Casimir bounds for a Heisenberg magnet in a field on an infinite decorated chain of three sites per cell

Site i has spin sᵢ and spin vector Sᵢ (ħ = 1). H is the sum of h over all shifts of the site numbers by multiples of 3. Enclose the ground-state energy per cell, e₀, for
  (a) h = 3S₁·S₃ + 2S₂·S₃ + S₂·S₄ + 3S₃·S₅ − 6(S₁ᶻ + S₂ᶻ + S₃ᶻ), with spin 1/2 on sites 1 and 2; 5/2 on site 3
  (b) h = 4S₁·S₃ + S₂·S₃ + 2S₂·S₄ + S₃·S₅ − 3(S₁ᶻ + S₂ᶻ + S₃ᶻ), with spin 1/2 on sites 1 and 2; 3/2 on site 3

(a) Giving each term its own lowest eigenvalue, e₀ ≥ −143/4. Larger blocks can do better, and the addition of angular momenta solves some of them. Translates of a term count as the same term.

If the spins of two groups of sites add up to p ≥ q, the scalar product of their spin vectors is at least −q(p + 1). Two groups of sites whose spins add up to p and q have, at total spin S, a scalar product of at least [S(S+1) − p(p+1) − q(q+1)]/2. When a block's field μ equals one of its allowed values of S, S(S+1)/2 − μS is least there. Allowing single bonds to take shares of the field, write h as the sum of the left sides in
  4(−S₂ᶻ) ≥ −2
  S₄·S₂ − (S₂ + S₄)ᶻ ≥ (2 − 2·(3/4))/2 − 1 = −3/4
  (4/3)S₁·S₃ ≥ −(4/3)·(1/2)·(7/2) = −7/3
  (5/3)[S₁·S₃ − 3(S₁ + S₃)ᶻ] ≥ (5/3)[(12 − 3/4 − 35/4)/2 − 9] = −155/12
  3S₅·S₃ ≥ −3·(1/2)·(7/2) = −21/4
  (5/3)S₂·S₃ ≥ −(5/3)·(1/2)·(7/2) = −35/12
  (1/3)[S₂·S₃ − 3(S₂ + S₃)ᶻ] ≥ (1/3)[(12 − 3/4 − 35/4)/2 − 9] = −31/12
The shared terms add up: −4 − 1 − (1/3)·3 = −6 for S₂ᶻ; −1 − (5/3)·3 = −6 for S₁ᶻ; 4/3 + 5/3 = 3 for S₁·S₃; −(5/3)·3 − (1/3)·3 = −6 for S₃ᶻ; 5/3 + 1/3 = 2 for S₂·S₃. So e₀ ≥ −115/4 = −28.75.

Allowing stars (a site with some of its neighbours), write h as the sum of the left sides in
  (3/5)S₁·S₃ ≥ −(3/5)·(1/2)·(7/2) = −21/20
  (3/10)S₅·(S₃ + S₆) ≥ −(3/10)·(1/2)·6 = −9/10
  S₅·(S₃ + S₆ + S₇) ≥ −(1/2)·(13/2) = −13/4
  (7/10)[S₃·(S₁ + S₂) − (5/2)(S₁ + S₂ + S₃)ᶻ] ≥ (7/10)[(35/4 − 35/4 − 2)/2 − 25/4] = −203/40
  (17/10)[S₃·(S₁ + S₅) − (5/2)(S₁ + S₃ + S₅)ᶻ] ≥ (17/10)[(35/4 − 35/4 − 2)/2 − 25/4] = −493/40
Here 3/5 + 7/10 + 17/10 = 3 for S₁·S₃; 3/10 + 1 + 17/10 = 3 for S₃·S₅; 3/10 + 1 + 7/10 = 2 for S₂·S₃; −(7/10)·(5/2) − (17/10)·(5/2) = −6 for S₃ᶻ, S₁ᶻ, S₂ᶻ. So e₀ ≥ −113/5 = −22.6.

For an upper bound, take the state, repeated every three sites, with
  S₃ and S₁ + S₅ (spin 1) coupled to spin 3/2 up, with scalar product −7/2 and ⟨S₁ᶻ⟩ = ⟨S₅ᶻ⟩ = −3/10, ⟨S₃ᶻ⟩ = 21/10
In a group of sites at its largest spin p, Sᵢ acts as sᵢ/p times the group's spin, and an inner bond gives sᵢsⱼ. The moments follow from a rule: if spins p and q are coupled to total spin S with Sᶻ = S, the first has the mean z component [S(S+1) + p(p+1) − q(q+1)]/(2S + 2). A bond between separate factors of the state gives ⟨Sᵢᶻ⟩⟨Sⱼᶻ⟩. This gives ⟨h⟩ = 3·(−7/4) + 2·(−3/10)·(21/10) + (−3/10)·(−3/10) + 3·(−7/4) − 6·(3/2) = −20.67.

Hence −22.6 ≤ e₀ ≤ −20.67, a gap of 9.3% of the trial energy's depth below the spectrum's mean (at 0). A ring of 6 sites gives −21.410 (uncertified).

(b) Term by term, e₀ ≥ −33/2.

Allowing single bonds to take shares of the field, write h as the sum of the left sides in
  (1/2)S₄·S₂ ≥ −(1/2)·(1/2)·(3/2) = −3/8
  (3/2)[S₄·S₂ − (S₂ + S₄)ᶻ] ≥ (3/2)[(2 − 2·(3/4))/2 − 1] = −9/8
  (13/4)S₁·S₃ ≥ −(13/4)·(1/2)·(5/2) = −65/16
  (3/4)[S₁·S₃ − 2(S₁ + S₃)ᶻ] ≥ (3/4)[(6 − 3/4 − 15/4)/2 − 4] = −39/16
  S₅·S₃ ≥ −(1/2)·(5/2) = −5/4
  (1/4)S₂·S₃ ≥ −(1/4)·(1/2)·(5/2) = −5/16
  (3/4)[S₂·S₃ − 2(S₂ + S₃)ᶻ] ≥ −39/16
Here 1/2 + 3/2 = 2 for S₂·S₄; −3/2 − (3/4)·2 = −3 for S₁ᶻ, S₂ᶻ; 13/4 + 3/4 = 4 for S₁·S₃; −(3/4)·2 − (3/4)·2 = −3 for S₃ᶻ; 1/4 + 3/4 = 1 for S₂·S₃. So e₀ ≥ −12.

Allowing stars, write h as the sum of the left sides in
  2S₄·(S₂ + S₆) ≥ −2·(1/2)·3 = −3
  S₃·(S₁ + S₂) − (3/2)(S₁ + S₂ + S₃)ᶻ ≥ (15/4 − 15/4 − 2)/2 − 9/4 = −13/4
  S₃·(S₁ + S₅) − (3/2)(S₁ + S₃ + S₅)ᶻ ≥ −13/4
Here 2 + 1 + 1 = 4 for S₁·S₃; −1·(3/2) − 1·(3/2) = −3 for S₃ᶻ, S₁ᶻ, S₂ᶻ. So e₀ ≥ −19/2 = −9.5.

For an upper bound, take the state, repeated every three sites, with
  S₄ and S₂ + S₆ (spin 2) coupled to spin 3/2 up, with scalar product −3/2 and ⟨S₂ᶻ⟩ = 9/20, ⟨S₄ᶻ⟩ = −3/10, ⟨S₆ᶻ⟩ = 27/20
This gives ⟨h⟩ = 4·(−9/8) + (9/20)·(27/20) + 2·(−3/8) + (27/20)·(9/20) − 3·(3/2) = −8.535.

Hence −9.5 ≤ e₀ ≤ −8.535, a gap of 11% of the trial energy's depth below the spectrum's mean (at 0). A ring of 9 sites gives −8.689.